The electron repulsion of NF₂ from density matrices under an energy cap

NF₂ lies in the yz plane, with z pointing from N along the bisector of its two equal bonds. It has N–F = 1.34 Å and ∠FNF = 104°. Ĥ is the Coulomb Hamiltonian of 7 electrons (18 more are frozen) in 6 orbitals: 1a₂² 4b₂² 6a₁² 2b₁¹ of Hartree–Fock (ROHF) in cc-pVDZ, and the 2 virtual combinations closest to the STO-3G space. Its rounded integrals define a finite-basis problem, not the continuum one. Energies are in mEh, with totals counted from E(ROHF) = −253.169 Eh. The spin-averaged Fock levels are 1a₂ −701 (100% on F), 4b₂ −668 (99% on F), 6a₁ −587 (51% on N), 2b₁ −213 (88% on N), 7a₁ 379 (56% on N) and 5b₂ 384 (66% on N). Percentages are uncertified weights of orbitals on sets of like atoms and, below, of vectors in excitations i → a of the ROHF determinant (only the largest are listed).

ψ is the lowest of 51 ²B₁ states (in C₂v), and A is the electron repulsion, Σ1/r_ij over pairs of the 7 active electrons (in Eh). Operators are projected on these states. Enclose ⟨A⟩ in ψ by semidefinite programs over the 117 elements of the spin-averaged one- and two-electron density matrices, given the electron number N, the spin S and an upper bound U on the energy. Only the mean of S² is imposed, which is weaker than working in the state of largest S_z. Bounds are rounded outwards. Widths are taken from the printed bounds; other table entries, intermediate steps and diagnostics use unrounded values.

On the ²B₁ states, verified factorizations give A₋ = 9.57 ≤ A ≤ A₊ = 11.45. Every state has ⟨O†O⟩ ≥ 0 for O ~ aa (D), a†a† (Q) and a†a (G), and ⟨O†O + OO†⟩ ≥ 0 for aaa (T1) and a†aa (T2). For O ~ a†a that keep its spin and spatial symmetry, the eigenstate ψ also obeys 2 Brillouin equations ⟨[Ĥ, O]⟩ = 0 (B) and, being the lowest, stability, ⟨[O†, [Ĥ, O]]⟩ ≥ 0 (St). So ⟨A⟩ lies between the extremes of A over all density matrices that pass these tests and have ⟨Ĥ⟩ ≤ U; no gap is needed. With U = −17.62, from full CI, verified dual solutions give these intervals, whose widths are in units of 0.0164, the distance from ROHF's 9.6686 to the uncertified true 9.6522:
conditions | largest block | seconds | energy ≥ | ⟨A⟩ | width
D and occupations ≤ 2 | 8 | 0.18 | −1788 | [7.25, 9.81] | 160
DQ | 8 | 0.22 | −74 | [9.22, 9.74] | 32
DQG | 10 | 0.35 | −20.8 | [9.621, 9.677] | 3.4
DQG + B | 10 | 0.35 | −20.8 | [9.641, 9.655] | 0.85
DQG + T1 + T2 | 56 | 2.6 | −17.91 | [9.643, 9.661] | 1.1
DQG + T1 + T2 + B | 56 | 2.5 | −17.91 | [9.6505, 9.6533] | 0.17

B removes 75% of the DQG width. It cannot raise the energy bound, since the relaxed set is closed under orbital rotations. T1 and T2 take the distance from that bound to U from 3.18 to 0.29, for which a square-root law predicts a width of 0.056×√(0.29/3.18) ≈ 0.017; it is 0.018. Keeping occupations between 0 and 2, DQG + B gives [9.627, 9.655] without D, [9.617, 9.656] without Q and [9.22, 9.67] without G.

On states of this N and S, with the squares O†O sorted by O's spin, the DQG certificates read, with rounded multipliers, A − 9.621 ⪰ 0.00363(U − Ĥ) + squares, whose mean in ψ includes 38% from singlet G, 35% from triplet G and 12% from singlet D; and 9.677 − A ⪰ 0.00503(U − Ĥ) + squares, whose mean in ψ includes 44% from triplet G, 33% from singlet G and 10% from singlet Q. DQG's extreme one-electron density matrices (uncertified) differ most in:
element | at the minimum | in ψ | at the maximum
6a₁–7a₁ | −0.059 | 0.032 | 0.128
4b₂–5b₂ | 0.022 | 0.031 | 0.032
5b₂ | 0.020 | 0.014 | 0.016
4b₂ | 1.989 | 1.994 | 1.992
The minimum has |⟨[Ĥ, O]⟩| = 120 for the rotation of 6a₁ into 7a₁, and a violated doublet T2 condition, led by a†(7a₁) a(5b₂) a(6a₁). The maximum has |⟨[Ĥ, O]⟩| = 120 for the rotation of 6a₁ into 7a₁, and a violated doublet T2 condition, led by a†(7a₁) a(5b₂) a(6a₁).

Looser caps give these intervals, beside the extremes over genuine states under the same cap:
cap U | all ²B₁ states (uncertified) | DQG | DQG + B | DQG + B + St
none | – | [9.54, 12.12] | [9.58, 12.12] | [9.58, 11.09]
0 (ROHF) | [9.60, 9.73] | [9.59, 9.74] | [9.632, 9.675] | [9.632, 9.675]
−17.4 (CISD) | [9.645, 9.660] | [9.621, 9.678] | [9.640, 9.655] | [9.640, 9.655]
−17.62 (full CI) | [9.6506, 9.6539] | [9.621, 9.677] | [9.641, 9.655] | [9.641, 9.655]

Under the ROHF cap, DQG + B gives a narrower interval than perfect knowledge of which density matrices belong to states would. With no cap, B and St leave 59% of DQG's interval, and B alone 98%. The ROHF value, 9.66861, is first excluded by DQG + B, and DQG + T1 + T2 + B proves that correlation in this space lowers ⟨A⟩ by 0.0153 to 0.0182 Eh.